Seven particles with a power-law potential: the lowest level of each permutation symmetry

Seven particles of equal mass move in the three-dimensional continuum at zero total momentum, with H = Σpᵢ²/2m + Σv(rᵢⱼ) over 21 pairs and v(r) = r^(3/2). Units are ħ = m = 1. Functions of their positions are sorted by Young diagrams, from the symmetric [7] to the antisymmetric [1,1,1,1,1,1,1]. Bound the bottom E of the spectrum for each diagram. Which orderings follow?

Bounds and ranges are rounded outwards (lower ends down, upper ends up). Gaps come from the printed numbers.

Pairs. At zero total momentum H is the sum over pairs of ap² + v with a = 2/7 (Hall–Post), so an even pair is above that operator's lowest even level, and an odd pair above its lowest odd one. These are at least 1.583 and 2.484. On average, even pairs outnumber odd ones by the diagram's content, Σ(column − row).
Stars. H is also half the sum, over each choice of a central particle, of the others moving independently around it in ap² + v with a = 1/6 (Lévy-Leblond). They must fill its levels as if each column of the diagram were one kind of fermion. Let Fₙ be the sum of the lowest n states; labels such as 1p count the levels within a partial wave. A column of length n then contributes [(7 − n)Fₙ + nFₙ₋₁]/2. The lowest states are at or above 1.256 (1s), 1.972 (1p ×3), 2.591 (2s) and 2.647 (1d ×5).
diagram | content | even, odd pairs | pairs: E ≥
[7] | 21 | 21, 0 | 33.24
[6,1] | 14 | 17.5, 3.5 | 36.39
[5,2] | 9 | 15, 6 | 38.64
[5,1,1] | 7 | 14, 7 | 39.55
[4,3] | 6 | 13.5, 7.5 | 40.00
[4,2,1] | 3 | 12, 9 | 41.35
[4,1,1,1] | 0 | 10.5, 10.5 | 42.70
[3,3,1] | 1 | 11, 10 | 42.25
[3,2,2] | −1 | 10, 11 | 43.15
[3,2,1,1] | −3 | 9, 12 | 44.05
[3,1,1,1,1] | −7 | 7, 14 | 45.85
[2,2,2,1] | −6 | 7.5, 13.5 | 45.40
[2,2,1,1,1] | −9 | 6, 15 | 46.75
[2,1,1,1,1,1] | −14 | 3.5, 17.5 | 49.01
[1,1,1,1,1,1,1] | −21 | 0, 21 | 52.16
Stars beat pairs for none of these; for [1,1,1,1,1,1,1] they give 3.5 F₆ ≥ 43.43.

Upper bounds come from one determinant for each column, a product that has exactly that symmetry because the columns fill nested sets of oscillator orbitals, the lowest being exp(−r²/2s), filled in the order x, y, z, xx, xy, xz, yy, …. With Q quanta, their internal kinetic energy is (Q + 9)/2s, and their potential energy is a sum of Talmi integrals Iₖ, the means of v in the densities r²ᵏ exp(−r²/2s). As v is concave in r², any tangent α + λr² lies above it, and that solvable problem bounds E from the same side (envelope theory). The gap to the best lower bound is relative to the trial state's kinetic energy.
diagram | Q | ⟨V⟩ | s | E ≤ | envelope: E ≤ | gap
[7] | 0 | 21I₀ | 0.316 | 33.28 | 34.41 | 0.28%
[6,1] | 1 | (35/2)I₀ + (7/2)I₁ | 0.32 | 36.44 | 37.66 | 0.32%
[5,2] | 2 | (59/4)I₀ + (11/2)I₁ + (3/4)I₂ | 0.324 | 39.57 | 40.86 | 5.5%
[5,1,1] | 2 | 14I₀ + 7I₁ | 0.324 | 39.60 | 40.86 | 0.29%
[4,3] | 3 | (51/4)I₀ + 6I₁ + (9/4)I₂ | 0.328 | 42.65 | 44.03 | 14%
[4,2,1] | 3 | (23/2)I₀ + (17/2)I₁ + I₂ | 0.328 | 42.71 | 44.03 | 7.4%
[4,1,1,1] | 3 | (21/2)I₀ + (21/2)I₁ | 0.327 | 42.76 | 44.03 | 0.33%
[3,3,1] | 4 | (39/4)I₀ + (17/2)I₁ + (11/4)I₂ | 0.331 | 45.79 | 47.15 | 18%
[3,2,2] | 4 | 9I₀ + 10I₁ + 2I₂ | 0.331 | 45.82 | 47.15 | 14%
[3,2,1,1] | 4 | (33/4)I₀ + (23/2)I₁ + (5/4)I₂ | 0.331 | 45.86 | 47.15 | 9.2%
[3,1,1,1,1] | 5 | (27/4)I₀ + (109/8)I₁ − 2I₂ + (21/8)I₃ | 0.335 | 48.83 | 50.24 | 14%
[2,2,2,1] | 5 | 6I₀ + (25/2)I₁ + (5/2)I₂ | 0.334 | 48.95 | 50.24 | 17%
[2,2,1,1,1] | 6 | (81/16)I₀ + (231/16)I₁ − (33/16)I₂ + (57/16)I₃ | 0.337 | 51.87 | 53.30 | 23%
[2,1,1,1,1,1] | 7 | (25/8)I₀ + (67/4)I₁ − (35/8)I₂ + (11/2)I₃ | 0.34 | 54.88 | 56.34 | 25%
[1,1,1,1,1,1,1] | 9 | (157/8)I₁ − (31/4)I₂ + (73/8)I₃ | 0.345 | 60.87 | 62.32 | 33%

What follows. The bounds order 87 of the 105 pairs of diagrams, through chains of these steps: [7] is below [6,1]; [6,1] is below [5,2] and [5,1,1]; [5,2] and [5,1,1] are below [4,3], [4,2,1] and [3,3,1]; [4,3] is below [4,1,1,1]; [4,2,1] and [4,1,1,1] are below [3,2,2], [3,2,1,1] and [2,2,2,1]; [3,3,1] and [3,2,2] are below [3,1,1,1,1] and [2,2,1,1,1]; and more. Among them are [5,1,1] < [4,3] and [4,1,1,1] < [3,2,2], where neither diagram comes from the other by moving boxes downwards. The step from [7] to [6,1] costs between 3.110 and 3.200.